A sum of squares for a compass model in a field on an infinite comb

Each site has a spin ½ with Pauli matrices X, Y, Z, and a string is a product of these. H is the sum of h over all shifts of the site numbers by multiples of 2. Enclose the ground-state energy per cell, e₀, for
  (a) h = −2Z₁Z₂ − 2X₁X₃ − X₁ − X₂ − 2Z₁ − 2Z₂
  (b) h = Z₁Z₂ + 2X₁X₃ − 2X₁ − X₂ − 2Z₁ − 2Z₂

Bounds are rounded outwards (lower ones down, upper ones up). Unless stated otherwise, percentages come from the rounded numbers as printed.

(a) Giving each term its own lowest eigenvalue, e₀ ≥ −10. The aim is to write the energy as a constant plus squares A†A, whose means cannot be negative. H is unchanged by shifts. Average the ground state over them, and write ≃ between operators that then have equal means. In A†A, two strings with real coefficients leave a cross term only if they commute, and a relative factor i reverses that. Take
  A₁ = 6 − X₁X₃ − 3Z₃Z₄ − 2X₃X₅ − 2X₃ − 2Z₃
    A₁² = 58 − 12X₁X₃ − 36Z₃Z₄ − 24X₃X₅ − 24X₃ − 24Z₃ + 4X₁X₅ + 4X₁ + 12Z₄ + 8X₅ ≃ 58 − 36X₁X₃ − 36Z₁Z₂ − 12X₁ − 24Z₁ + 4X₁X₅ + 12Z₂
  A₂ = 5 − 2X₂ − 5Z₂
    A₂² = 54 − 20X₂ − 50Z₂
  A₃ = 4 − 2X₁ − 3Z₁ − X₁X₅
    A₃² = 30 − 16X₁ − 24Z₁ − 8X₁X₅ + 4X₅ ≃ 30 − 12X₁ − 24Z₁ − 8X₁X₅
Let W = 10A₁² + 9A₂² + 5A₃², and compare it with the energy term by term:
operator | coefficient in W | in 180h
Z₁Z₂ | 10·(−36) = −360 | −360
X₁X₃ | 10·(−36) = −360 | −360
X₁ | 10·(−12) + 5·(−12) = −180 | −180
X₂ | 9·(−20) = −180 | −180
Z₁ | 10·(−24) + 5·(−24) = −360 | −360
Z₂ | 10·12 + 9·(−50) = −330 | −360
X₁X₅ | 10·4 + 5·(−8) = 0 | 0
1 | 10·58 + 9·54 + 5·30 = 1216 | 0
So 180h ≃ W − 1216 − 30Z₂. As ⟨W⟩ ≥ 0 and no string's mean exceeds 1 in size, e₀ ≥ (−1216 − 30)/180 = −623/90 ≥ −6.9223.

For an upper bound, take these blocks side by side (unnormalized, with Z = 1 on ↑), repeated every two sites:
  5|↑⟩ + 2|↓⟩ on site 1, with ⟨X₁⟩ = 20/29, ⟨Z₁⟩ = 21/29
  7|↑⟩ + |↓⟩ on site 2, with ⟨X₂⟩ = 7/25, ⟨Z₂⟩ = 24/25
A term's mean is the product of its parts' means in the blocks. This gives ⟨h⟩ = −2·(21/29)·(24/25) − 2·(20/29)·(20/29) − 20/29 − 7/25 − 2·(21/29) − 2·(24/25) ≤ −6.6795.

Hence −6.9223 ≤ e₀ ≤ −6.6795, a gap of 3.6% of the trial energy's depth below the spectrum's mean (at 0). A ring of 12 sites gives −6.764 (uncertified). Of the unrounded lower bound's slack in that ring, in shares rounded to add up, the squares in turn hold 61%, 14%, 20%, and the leftover terms 5%.

(b) Term by term, e₀ ≥ −10. Average as before. Take
  A₁ = 3 + 2Z₁Z₂ + 4X₂ − 3Z₁ − 6Z₂ + 6iY₂
    A₁†A₁ = 110 + 48Z₁Z₂ − 48X₂ − 42Z₁ − 96Z₂
  A₂ = 3 − 2Z₅ − 2X₁X₅
    A₂² = 17 − 12Z₅ − 12X₁X₅ ≃ 17 − 12Z₁ − 12X₁X₅
  A₃ = 3 + 9X₁X₃ − 4X₁ − 2X₃ + X₅ + iY₃ + 4iX₁Y₃ + 5X₁X₅
    A₃†A₃ = 153 + 70X₁X₃ − 42X₁ − 84X₃ − 34X₅ + 22X₁X₅ − 2X₁X₃X₅ − 2X₁Z₃ − 68Z₃ + 86X₃X₅ ≃ 153 + 156X₁X₃ − 160X₁ + 22X₁X₅ − 2X₁X₃X₅ − 2X₁Z₃ − 68Z₁
Let W = 5A₁†A₁ + 5A₂² + 3A₃†A₃:
operator | in W | in 240h
Z₁Z₂ | 5·48 = 240 | 240
X₁X₃ | 3·156 = 468 | 480
X₁ | 3·(−160) = −480 | −480
X₂ | 5·(−48) = −240 | −240
Z₁ | 5·(−42) + 5·(−12) + 3·(−68) = −474 | −480
Z₂ | 5·(−96) = −480 | −480
X₁X₅ | 5·(−12) + 3·22 = 6 | 0
X₁X₃X₅ | 3·(−2) = −6 | 0
X₁Z₃ | 3·(−2) = −6 | 0
1 | 5·110 + 5·17 + 3·153 = 1094 | 0
So 240h ≃ W − 1094 + 12X₁X₃ − 6Z₁ − 6X₁X₅ + 6X₁X₃X₅ + 6X₁Z₃. Thus e₀ ≥ (−1094 − 12 − 6 − 6 − 6 − 6)/240 = −113/24 ≥ −4.7084.

For an upper bound, take these blocks side by side, repeated every four sites:
  4|↑⟩ + |↓⟩ on site 2, with ⟨X₂⟩ = 8/17, ⟨Z₂⟩ = 15/17
  4|↑↑⟩ + 3|↑↓⟩ − 2|↓↑⟩ − 2|↓↓⟩ on sites 3 and 5, with ⟨X₃⟩ = ⟨X₃X₅⟩ = −28/33, ⟨Z₃⟩ = 17/33, ⟨X₅⟩ = 32/33, ⟨Z₅⟩ = 7/33
  3|↑⟩ + |↓⟩ on site 4, with ⟨X₄⟩ = 3/5, ⟨Z₄⟩ = 4/5
The terms of h and of its shift by 2 give e₀ ≤ [(7/33)·(15/17) + 2·(32/33)·(−28/33) − 2·(32/33) − 8/17 − 2·(7/33) − 2·(15/17) + (17/33)·(4/5) + 2·(−28/33) − 2·(−28/33) − 3/5 − 2·(17/33) − 2·(4/5)]/2 ≤ −4.4377.

Hence −4.7084 ≤ e₀ ≤ −4.4377, a gap of 6.1% of the trial energy's depth below the spectrum's mean (at 0). A ring of 12 sites gives −4.477. The squares hold 9%, 23%, 32%, and the leftover terms 36%.